Sturmian bounds for HeH₂³⁺ as a bent triatomic

Nuclei 1–3, of charges 2, 1, 1, are fixed in the xy plane with R₁₂ = 1.2, R₂₃ = 1.2 and an angle of 120° at 2, which the x axis bisects. An electron in ℝ³, at distances r₁, r₂, r₃ from them, has H = −½Δ − 2/r₁ − 1/r₂ − 1/r₃ in atomic units. We enclose its ground energy E.

Bounds are rounded outwards (lower ones down, upper ones up), and the ratios Mv/v up for E's lower bound and down for its upper one. Gaps and percentages of −E come from the printed bounds.

The point group is Cs, and no two sites are equivalent. The table gives the distances Rᵢⱼ, the potential of the other charges Zⱼ, and ⟨H⟩ (rounded up) in each nucleus's own 1s orbital. Distances, overlaps and matrices are shown rounded, but used unrounded.
site | to 1 | to 2 | to 3 | Σ Zⱼ/Rᵢⱼ | 1s energy
1 | 0 | 1.2 | 2.08 | 1.31 | −3.29
2 | 1.2 | 0 | 1.2 | 2.50 | −2.50
3 | 2.08 | 1.2 | 0 | 1.80 | −2.08
Site 1 gives E ≤ −3.29, and merging all 4 units of charge gives E ≥ −8.

In the inner product of −½Δ + k²/2, k/rᵢ = Σₙ Pᵢₙ/n, where Pᵢₙ projects on the n² Sturmians of shell n about site i (hydrogen orbitals, all with exponent k). So H ≥ −k²/2 exactly when K = Σ ZᵢPᵢₙ/n is at most k (Birman–Schwinger). Past shell N, replacing 1/n by 1/(N+1) raises K and gives a lower bound on E, while replacing it by 0 gives an upper bound. As Σₙ Pᵢₙ = 1, either leaves a finite matrix.

For N = 1, K ≤ 2 + ½Σ ZᵢPᵢ₁, and that sum's nonzero eigenvalues are those of Mᵢⱼ = S(Rᵢⱼ)Zⱼ, with the overlap S(R) = (1+kR)e^(−kR). For a positive v, the top one lies between the least and greatest (Mv)ᵢ/vᵢ (Collatz–Wielandt). At k = 3.05, S(1.2) = 0.120 and S(2.08) = 0.013. Here are M and a v:
M | 1 | 2 | 3 | v | Mv/v
1 | 2 | 0.120 | 0.013 | 2 | 2.067
2 | 0.240 | 1 | 0.120 | 1 | 1.600
3 | 0.026 | 0.120 | 1 | 1 | 1.172
So K ≤ 2 + 2.067/2 ≤ 3.05, and E ≥ −4.65125.
For the upper bound, K ≥ Σ ZᵢPᵢ₁. At k = 2.12, S(1.2) = 0.278 and S(2.08) = 0.066. Here are M and a v:
M | 1 | 2 | 3 | v | Mv/v
1 | 2 | 0.278 | 0.066 | 5 | 2.124
2 | 0.557 | 1 | 0.278 | 2 | 2.531
3 | 0.132 | 0.278 | 1 | 1 | 2.216
So K reaches 2.124 ≥ 2.12, and E ≤ −2.2472.

More shells, with k tuned, give these bounds in interval arithmetic. Only functions invariant under Cs are needed, as the ground state is positive.
N | functions | tail 4/(N+1) | lower | upper | gap/(−E) | time
1 | 3 | 2 | −4.55 | −2.32 | 65% | 40 ms
2 | 12 | 4/3 | −3.78 | −2.84 | 28% | 30 ms
3 | 30 | 1 | −3.56 | −3.16 | 12% | 30 ms
4 | 60 | 4/5 | −3.49 | −3.29 | 5.9% | 50 ms
6 | 168 | 4/7 | −3.442 | −3.371 | 2.1% | 90 ms
8 | 360 | 4/9 | −3.429 | −3.392 | 1.1% | 0.3 s
12 | 1092 | 4/13 | −3.420 | −3.406 | 0.41% | 2.6 s
14 | 1680 | 4/15 | −3.4182 | −3.4091 | 0.27% | 5.6 s
From N = 8 to 14 the gap falls like N^−2.5. The upper bound passes site 1's −3.29 by N = 6. An uncertified Ritz calculation in 174 Gaussians gives −3.4147.

A cut only misprices the weight beyond it. Here, uncertified, are the N = 14 trial state's weights ⟨Pᵢₙ⟩ in percent, the Gaussians' ⟨1/rᵢ⟩ = −∂E/∂Zᵢ, and the same derivative of the N = 2 lower bound.
site | n=1 | 2 | 3 | 4 | 5 | n>5 | ⟨1/rᵢ⟩ | at N=2
1 | 83.7 | 12.0 | 3.1 | 0.6 | 0.2 | 0.4 | 1.86 | 2.38
2 | 22.8 | 34.3 | 23.0 | 7.1 | 4.1 | 8.7 | 1.04 | 1.11
3 | 2.7 | 11.3 | 25.9 | 25.2 | 11.3 | 23.6 | 0.573 | 0.852
So ⟨−½Δ⟩ ≈ −3.415 + 2×1.86 + 1.04 + 0.573 ≈ 1.9. Cutting only some sites from 8 shells to 2 drops the lower bound from −3.429 to −3.642 for {3} (6.2% of −E), −3.507 for {2} (2.3%) and −3.437 for {1} (0.23%).

Multiplying every length by t, at N = 8, with the nuclear repulsion U ≥ 3.462/t:
t | E | gap/(−E) | E + U at least
0.25 | [−6.0233, −6.0176] | 0.095% | 7.82
0.5 | [−4.666, −4.654] | 0.26% | 2.25
0.75 | [−3.897, −3.875] | 0.57% | 0.719
1 | [−3.429, −3.392] | 1.1% | 0.0330
1.25 | [−3.133, −3.076] | 1.9% | −0.364
1.5 | [−2.941, −2.859] | 2.9% | −0.633
2 | [−2.73, −2.58] | 5.8% | −0.999
E rises with t (Lieb–Simon), so each row's lower bound holds out to the next, starting from −8 at t = 0. That keeps E + U above He⁺'s −2 for all t ≤ 2.